Ground-state bootstrap of coupled anharmonic modes

On the whole of ℝ², with ħ = 1, H = ½(p_x² + p_y²) + V and
  V = x⁴ + 0.5y² + 0.1y⁴ − 0.5xy + 0.5xy².
Bound the ground energy E₀ on both sides.

Bounds, including derived ones, are rounded outwards (lower ones down, upper ones up). Widths, growth factors and percentages come from the printed numbers, and keep two significant digits.

The partial derivatives of V are
  V_x = 4x³ + 0.5y² − 0.5y
  V_y = 0.4y³ + xy − 0.5x + y
Stationarity, ⟨[H, O]⟩ = 0, gives
  O = xp_x: ⟨p_x²⟩ = 4⟨x⁴⟩ + 0.5⟨xy²⟩ − 0.5⟨xy⟩
  O = yp_y: ⟨p_y²⟩ = 0.4⟨y⁴⟩ + ⟨xy²⟩ − 0.5⟨xy⟩ + ⟨y²⟩
  O = p_x: 4⟨x³⟩ + 0.5⟨y²⟩ − 0.5⟨y⟩ = 0
  O = p_y: 0.4⟨y³⟩ + ⟨xy⟩ − 0.5⟨x⟩ + ⟨y⟩ = 0
So E₀ = ⟨ε⟩, with ε = 3x⁴ + 0.3y⁴ + 1.25xy² − xy + y².

Every state has ⟨O†O⟩ ≥ 0, and the ground state also has ⟨O†[H, O]⟩ ≥ 0, as O cannot lower its energy. For O = ∂_x + W, with a polynomial W, these are ⟨P⟩ ≥ 0 and ⟨N⟩ ≥ 0, where
  P = xV_x + W² − W_x, N = ½V_xx − 2WV_x + 0.5|∇W|², and likewise in the other variables.

From below:
  O = ∂_x − 0.1 + 1.2x − 0.2y − 0.2x² + 0.4y²: P₁ = 4.04x⁴ − 0.16x²y² + 0.16y⁴ − 0.48x³ + 0.08x²y + 1.46xy² − 0.16y³ + 1.48x² − 0.98xy − 0.04y² + 0.16x + 0.04y − 1.19
  O = ∂_y + 0.1 − 0.2x + y + 0.1y²: P₂ = 0.41y⁴ + 0.96xy² + 0.2y³ + 0.04x² − 0.9xy + 2.02y² − 0.04x − 0.99
  ε − 0.5P₁ − 0.5P₂ = 0.98x⁴ + 0.08x²y² + 0.015y⁴ + 0.24x³ − 0.04x²y + 0.04xy² − 0.02y³ − 0.76x² − 0.06xy + 0.01y² − 0.06x − 0.02y + 1.09
This equals 0.9 + vᵀGv, where the positive pivots of G's Gaussian elimination show that it is a sum of squares:
  v = (y², x², y, x, 1), G = [0.015, 0.04, −0.01, 0.02, −0.0098; 0.04, 0.98, −0.02, 0.12, −0.404; −0.01, −0.02, 0.0296, −0.03, −0.01; 0.02, 0.12, −0.03, 0.048, −0.03; −0.0098, −0.404, −0.01, −0.03, 0.19], pivots ≈ 0.015, 0.87, 0.023, 0.0034, 0.011
Hence E₀ ≥ 0.9.

From above:
  O = ∂_x + 2.9x: N₃ = −23.2x⁴ − 2.9xy² + 6x² + 2.9xy + 4.205
  O = ∂_y + 1.4y: N₄ = −1.12y⁴ − 2.8xy² + 1.4xy − 2.2y² + 0.5x + 1.48
  −ε − 0.16N₃ − 0.38N₄ − 0.01V_y = 0.712x⁴ + 0.1256y⁴ + 0.278xy² − 0.004y³ − 0.96x² − 0.006xy − 0.164y² − 0.185x − 0.01y − 1.2352
This equals −1.76 + vᵀGv:
  v = (y², x², y, x, 1), G = [0.1256, 0, −0.002, 0.139, −0.085; 0, 0.712, 0, 0, −0.56; −0.002, 0, 0.006, −0.003, −0.005; 0.139, 0, −0.003, 0.16, −0.0925; −0.085, −0.56, −0.005, −0.0925, 0.5248], pivots ≈ 0.13, 0.71, 0.0060, 0.0061, 0.020
Hence E₀ ≤ 1.76.

Give weight 1 to x and y and weight 2 to each momentum. Both conditions, for all O up to a total weight, and stationarity, for products of two such O, form a semidefinite program in the moments. Its least and greatest ⟨H⟩ bound E₀, and its duals are checked exactly. The width between the bounds is relative to the zero-point energy, E₀ − min V ≈ 1.21.

constraints | free moments | lower | upper | width | seconds
⟨V⟩ with position moments only | 14 | −0.0082 | none | — | 0.01
weight 2, without ⟨O†[H, O]⟩ ≥ 0 | 11 | 0.96 | none | — | 0.02
weight 2 (8 operators) | 17 | 0.96 | 1.67 | 0.59 | 0.03
weight 3 (16 operators) | 35 | 1.1980 | 1.232 | 0.028 | 0.09
weight 4 (30 operators) | 52 | 1.201195 | 1.20171 | 4.3×10⁻⁴ | 0.4
weight 5 (50 operators) | 85 | 1.20121168 | 1.20121239 | 5.9×10⁻⁷ | 2
weight 6 (80 operators) | 115 | 1.20121171 | 1.20121173 | 1.7×10⁻⁸ | 9

Trial states give E₀ ≤ 1.220 (Hartree product) and E₀ ≤ 1.20121172 (44 oscillator states a variable). The bootstrap's upper bound passes the first at weight 4.

With constraints left out at weight 4, each bound's distance from the opposite end of the best interval, [1.20121171, 1.20121172], grows by the factor in brackets:

restriction | lower | upper
no product of two momenta | 1.20108 (×7.9) | 1.20186 (×1.3)
no O above weight 2 mixes variables | 1.20103 (×11) | 1.2049 (×7.4)
⟨O†O⟩ only without momenta | 1.06 (×8400) | 1.264 (×130)
⟨O†[H, O]⟩ ≥ 0 only to weight 3, stationarity kept | 1.1982 (×180) | 1.232 (×62)
no O of weight 4 acts on y | 1.20091 (×18) | 1.2044 (×6.4)

The same constraints bound other means. The further columns are uncertified.

mean of | certified at weight 4 | a loose optimum at weight 2, without ⟨O†[H, O]⟩ ≥ 0 | Hartree product state
x | [−0.08154, −0.08085] | −0.060 | −0.074
y | [−0.05901, −0.05865] | −0.084 | −0.027
x² | [0.29861, 0.29952] | 0.42 | 0.29
y² | [0.44633, 0.44670] | 0.51 | 0.42
xy | [0.05328, 0.05363] | 0.10 | 0.0020
x⁴ | [0.23963, 0.23984] | 0.18 | 0.23
p_x² | [0.89832, 0.89896] | 0.64 | 0.90

The covariance of x and y is in [0.04846, 0.04889], so they are correlated. The variance of x is at least 0.291, so the dipole sum rule makes its polarizability at least 4 × 0.291² ≥ 0.338. A Gaussian with variances 0.27 and 0.42, centred at (−0.07, −0.02), gives E₀ ≤ 1.2351, above the best upper bound by 2.8% of the zero-point energy.